LiHe⁴⁺ at a bond length of 1.5, 3dπ state: a lower bound for an excited state, by cutting at its nodes

An electron moves around two fixed nuclei on the z axis: A, of charge 3, at z = −0.75, and B, of charge 2, at z = 0.75. Its distances are a from A and b from B. In atomic units, without the constant Coulomb energy between A and B,
  H = −∇²/2 + V, with V = −3/a − 2/b.
Use the prolate spheroidal coordinates λ = 2(a + b)/3 and μ = 2(a − b)/3, and let p = λ² − μ², so that λ ≥ 1, −1 ≤ μ ≤ 1 and V = 4μ/(3p) − 20λ/(3p). The eigenfunctions with angular momentum 1 about the axis can be taken to be (x + iy) times a function of λ times a function of μ. E is the energy of the one with no nodes in λ and one node in μ, named here by its united-atom limit. Numerically, E ≈ −1.43484 (computed). The task is to prove E ≥ −1.436 without a basis set.

With the factor x + iy taken out, 1.125p(H + 1.436) acts as the sum of
  L = −(λ² − 1)∂²/∂λ² − 4λ∂/∂λ + 1.6155λ² − 7.5λ and
  M = −(1 − μ²)∂²/∂μ² + 4μ∂/∂μ + 1.5μ − 1.6155μ².
Let F be L's eigenvalue with no nodes, and G be M's with one node. If −1.436 is replaced by a higher energy, F + G falls, because p > 0, and it vanishes at E. So the claim is that F + G ≥ 0. Numerically F ≈ −3.33625 and G ≈ 3.34296, so the two lower bounds can afford to lose 0.00671 between them.

To bound an eigenvalue with n nodes, cut the range at any n points. Vanishing there is n conditions, so by the min–max principle the eigenvalue is at least the lowest of the pieces' own lowest eigenvalues, for functions that vanish at the cuts. Nothing is lost if the cuts are at the true nodes. By Barta's inequality, a piece's lowest eigenvalue is at least the infimum of w = Lφ/φ, or Mφ/φ, for any smooth φ that is positive inside it. Take φ to be exp(−S) times a factor that vanishes at the cuts, with separate coefficients in S on each piece. Each round works on one variable, and first tries moving its cuts, if any are free to move. If there are none, or that wins back too little of the loss, it adds a term instead. The terms to try are drawn at random from a short list, with some constants sized from the computed mean of λ. They are judged by the total over the pieces, since moving the cuts can share out a gain. Optimized values are only computed. The losses come from the printed numbers, as does the final percentage, which is rounded up.

λ needs no cut.
On λ ≥ 1, with φ = exp(−αλ),
  w = −α²(λ² − 1) + (4α − 7.5)λ + 1.6155λ².
The best choice is α ≈ 0.935, for which inf w ≈ −3.89.

First cut μ at the node of the united atom's spherical harmonic, μ = 0.
On −1 ≤ μ ≤ 0, with φ = −μ exp(−αμ),
  w = 2α(1 − μ²)/μ + 4 − α²(1 − μ²) + (1.5 − 4α)μ − 1.6155μ².
The best choice is α ≈ 0.000, for which inf w ≈ 0.88.
On 0 ≤ μ ≤ 1, with φ = μ exp(−αμ),
  w = 2α(1 − μ²)/μ + 4 − α²(1 − μ²) + (1.5 − 4α)μ − 1.6155μ².
The best choice is α ≈ 0.000, for which inf w ≈ 3.88.

Round 1. The bounds lose 0.55 on F and 2.5 on G, so work on G. The lowest piece is −1 ≤ μ ≤ 0. A piece's level rises as it shrinks, so adjust the cut numerically, towards equal bounds. Rounded, the new cut is at μ = −0.12, and inf w on the pieces is 2.40 and 2.48.

Round 2. The bounds lose 0.55 on F and 0.94 on G, so work on G. An attempt to move the cut gains little. The piece whose bound is furthest below its own computed level is −0.12 ≤ μ ≤ 1, where the best S is about 0.2436μ, for which w is 3.99, 3.95, 3.77, 3.26 and 2.77 at μ = −0.1, 0.2, 0.4, 0.7 and 0.9. Try another term in S:
  term | inf w on each piece
  1/(2 − μ) | 3.176, 3.342
  μ⁴ | 3.045, 3.208
  μ² | 3.188, 3.440
Keep μ², which has the highest total, so that S = αμ + βμ².

Round 3. The bounds lose 0.55 on F and 0.15 on G, so work on F. The best S is about 0.93λ, for which w is −2.38, −3.61, −3.31, 11.86 and 102.08 at λ = 1.1, 1.9, 3.4, 7.1 and 14.4. Try another term in S:
  term | inf w
  1/(3 + λ) | −3.382
  ln(1 + λ) | −3.415
  ln(3 + λ) | −3.584
  λ³ | not tried, as it would send w to −∞ for large λ
  1/λ | −3.608
Keep 1/(3 + λ), so that S = αλ + β/(3 + λ).

Round 4. The bounds lose 0.046 on F and 0.15 on G, so work on G. The lowest piece is −1 ≤ μ ≤ −0.12. A piece's level rises as it shrinks, so adjust the cut numerically, towards equal bounds. Rounded, the new cut is at μ = −0.1373, and inf w on the pieces is 3.3395 and 3.3400.

Round 5. The bounds lose 0.046 on F and 0.0035 on G, so work on F. The best S is about 1.2268λ + 8.23/(3 + λ), for which w is −3.115, −3.374, −3.323, −3.378 and −0.236 at λ = 1.1, 1.9, 3.4, 7.1 and 14.4. Try another term in S:
  term | inf w
  ln(λ) | −3.3393
  λ³ | not tried, as it would send w to −∞ for large λ
  1/(1 + λ) | −3.3407
  ln(3 + λ) | −3.3513
Keep ln(λ), so that S = αλ + β/(3 + λ) + γ ln(λ).

Round 6. The bounds lose 0.0031 on F and 0.0035 on G, so work on G. An attempt to move the cut gains little. The piece whose bound is furthest below its own computed level is −1 ≤ μ ≤ −0.1373, where the best S is about 0.25112μ − 0.1047μ², for which w is 3.3563, 3.3401, 3.3440, 3.3579 and 3.3724 at μ = −0.96, −0.77, −0.57, −0.38 and −0.21. Try another term in S:
  term | inf w on each piece
  ln(2 − μ) | 3.34479, 3.34074
  1/(2 − μ) | 3.34469, 3.34066
  μ⁶ | 3.34279, 3.34043
  μ³ | 3.34507, 3.34101
  ln(2 + μ) | 3.34405, 3.34120
Keep μ³, which has the highest total, so that S = αμ + βμ² + γμ³.

The bounds are now about −3.33930 and 3.34101, whose sum is safely positive. So it is enough to prove F ≥ −3.34 and G ≥ 3.34. On each piece, try subsets of the terms, and keep the fewest that leave room for rounding. Round their coefficients one at a time, optimizing the rest again. With these rounded coefficients, each piece's inequality is one for a polynomial on an interval, and is proved by Bernstein subdivision:
  λ ≥ 1: φ = exp(−S) with S = 1.2318λ + 4.89/(3 + λ) − 0.29 ln(λ) gives w ≥ −3.34
  −1 ≤ μ ≤ −0.1373: φ = (−0.1373 − μ) exp(−S) with S = 0.248μ − 0.114μ² − 0.007μ³ gives w ≥ 3.34
  −0.1373 ≤ μ ≤ 1: φ = (0.1373 + μ) exp(−S) with S = 0.25μ − 0.115μ² − 0.002μ³ gives w ≥ 3.34
Hence F + G ≥ 0, and E ≥ −1.436, which is within 0.081% of the computed E.